Casimir bounds for a Heisenberg magnet in a field on an infinite decorated chain of three sites per cell

Site i has spin sᵢ and spin vector Sᵢ (ħ = 1). H is the sum of h over all shifts of the site numbers by multiples of 3. Enclose the ground-state energy per cell, e₀, for
  h = S₁·S₂ + S₁·S₃ + S₂·S₃ + S₂·S₆ + S₃·S₆ − 9(S₁ᶻ + S₂ᶻ + S₃ᶻ), with spin 1/2 on site 1; 5/2 on sites 2 and 3

Bounds are rounded outwards (lower ones down, upper ones up). Percentages come from the rounded numbers as printed.

Giving each term its own lowest eigenvalue, e₀ ≥ −317/4. Larger blocks can do better, and the addition of angular momenta solves some of them. Translates of a term count as the same term.

If the spins of two groups of sites add up to p ≥ q, the scalar product of their spin vectors is at least −q(p + 1). Two groups of sites whose spins add up to p and q have, at total spin S, a scalar product of at least [S(S+1) − p(p+1) − q(q+1)]/2. When a block's field μ equals one of its allowed values of S, S(S+1)/2 − μS is least there. Allowing single bonds to take shares of the field, write h as the sum of the left sides in
  6(−S₁ᶻ) ≥ −3
  S₁·S₂ − 3(S₁ + S₂)ᶻ ≥ (12 − 3/4 − 35/4)/2 − 9 = −31/4
  S₁·S₃ ≥ −(1/2)·(7/2) = −7/4
  S₂·S₃ − 3(S₂ + S₃)ᶻ ≥ (12 − 2·(35/4))/2 − 9 = −47/4
  S₂·S₆ − 3(S₂ + S₆)ᶻ ≥ −47/4
  (1/2)[S₆·S₃ − (S₃ + S₆)ᶻ] ≥ (1/2)[(2 − 2·(35/4))/2 − 1] = −35/8
  (1/2)[S₆·S₃ − 2(S₃ + S₆)ᶻ] ≥ (1/2)[(6 − 2·(35/4))/2 − 4] = −39/8
The shared terms add up: −6 − 1·3 = −9 for S₁ᶻ; −1·3 − 1·3 − 1·3 = −9 for S₂ᶻ; −1·3 − 1·3 − (1/2)·2 − (1/2)·4 = −9 for S₃ᶻ; 1/2 + 1/2 = 1 for S₃·S₆. So e₀ ≥ −181/4 = −45.25.

Allowing stars (a site with some of its neighbours), write h as the sum of the left sides in
  (5/3)(−S₁ᶻ) ≥ −5/6
  (1/9)[S₁·S₂ − 3(S₁ + S₂)ᶻ] ≥ (1/9)[(12 − 3/4 − 35/4)/2 − 9] = −31/36
  (2/9)[S₆·S₃ − 2(S₃ + S₆)ᶻ] ≥ (2/9)[(6 − 2·(35/4))/2 − 4] = −13/6
  (4/9)[S₂·(S₁ + S₃) − (7/2)(S₁ + S₂ + S₃)ᶻ] ≥ (4/9)[(63/4 − 35/4 − 12)/2 − 49/4] = −59/9
  (4/9)[S₂·(S₁ + S₆) − (7/2)(S₁ + S₂ + S₆)ᶻ] ≥ −59/9
  (4/9)[S₆·(S₃ + S₄) − (5/2)(S₃ + S₄ + S₆)ᶻ] ≥ (4/9)[(35/4 − 35/4 − 12)/2 − 25/4] = −49/9
  (1/6)S₆·(S₃ + S₉) ≥ −(1/6)·(5/2)·6 = −5/2
  (5/9)[S₆·(S₂ + S₄ + S₅) − 5(S₂ + S₄ + S₅ + S₆)ᶻ] ≥ (5/9)[(30 − 35/4 − 143/4)/2 − 25] = −215/12
Here −5/3 − (1/9)·3 − (4/9)·(7/2) − (4/9)·(7/2) − (4/9)·(5/2) − (5/9)·5 = −9 for S₁ᶻ; 1/9 + 4/9 + 4/9 = 1 for S₁·S₂; −(1/9)·3 − (4/9)·(7/2) − (4/9)·(7/2) − (5/9)·10 = −9 for S₂ᶻ; 2/9 + 4/9 + (1/6)·2 = 1 for S₃·S₆; −(2/9)·4 − (4/9)·(7/2) − (4/9)·(7/2) − (4/9)·5 − (5/9)·5 = −9 for S₃ᶻ; 4/9 + 5/9 = 1 for S₂·S₃, S₂·S₆, S₁·S₃. So e₀ ≥ −257/6 ≥ −42.8334.

Over all pairs of a group with total spin S, Σ Sᵢ·Sⱼ = [S(S+1) − Σ sᵢ(sᵢ+1)]/2. Allowing fully connected groups, write h as the sum of the left sides in
  (1/2)(−S₁·S₂) ≥ −5/8
  (9/2)(−S₁ᶻ) ≥ −9/4
  (3/2)[S₁·S₂ − 3(S₁ + S₂)ᶻ] ≥ (3/2)[(12 − 3/4 − 35/4)/2 − 9] = −93/8
  S₁·S₃ ≥ −7/4
  S₂·S₃ + S₂·S₆ + S₃·S₆ − (9/2)(S₂ + S₃ + S₆)ᶻ ≥ (99/4 − 3·(35/4))/2 − 81/4 = −21
Here −1/2 + 3/2 = 1 for S₁·S₂; −9/2 − (3/2)·3 = −9 for S₁ᶻ; −(3/2)·3 − 1·(9/2) = −9 for S₂ᶻ; −1·9 = −9 for S₃ᶻ. So e₀ ≥ −149/4 = −37.25. Allowing bipartite blocks (two groups with every bond between them) gains nothing.

For an upper bound, take the state, repeated every six sites, with
  S₆ and S₂ + S₃ + S₄ + S₅ (spin 8) coupled to spin 11/2 up, with scalar product −45/2 and ⟨S₂ᶻ⟩ = ⟨S₃ᶻ⟩ = ⟨S₅ᶻ⟩ = 495/208, ⟨S₄ᶻ⟩ = 99/208, ⟨S₆ᶻ⟩ = −55/26
  S₁ᶻ = 1/2
In a group of sites at its largest spin p, Sᵢ acts as sᵢ/p times the group's spin, and an inner bond gives sᵢsⱼ. The moments follow from a rule: if spins p and q are coupled to total spin S with Sᶻ = S, the first has the mean z component [S(S+1) + p(p+1) − q(q+1)]/(2S + 2). A bond between separate factors of the state gives ⟨Sᵢᶻ⟩⟨Sⱼᶻ⟩. Two cells give e₀ ≤ [(1/2)·(495/208) + (1/2)·(495/208) + 25/4 − 225/32 − 225/32 + 5/4 − 45/32 − 225/32 + (495/208)·(495/208) + (−55/26)·(495/208) − 9·6]/2 ≤ −32.9954.

Hence −37.25 ≤ e₀ ≤ −32.9954, a gap of 13% of the trial energy's depth below the spectrum's mean (at 0).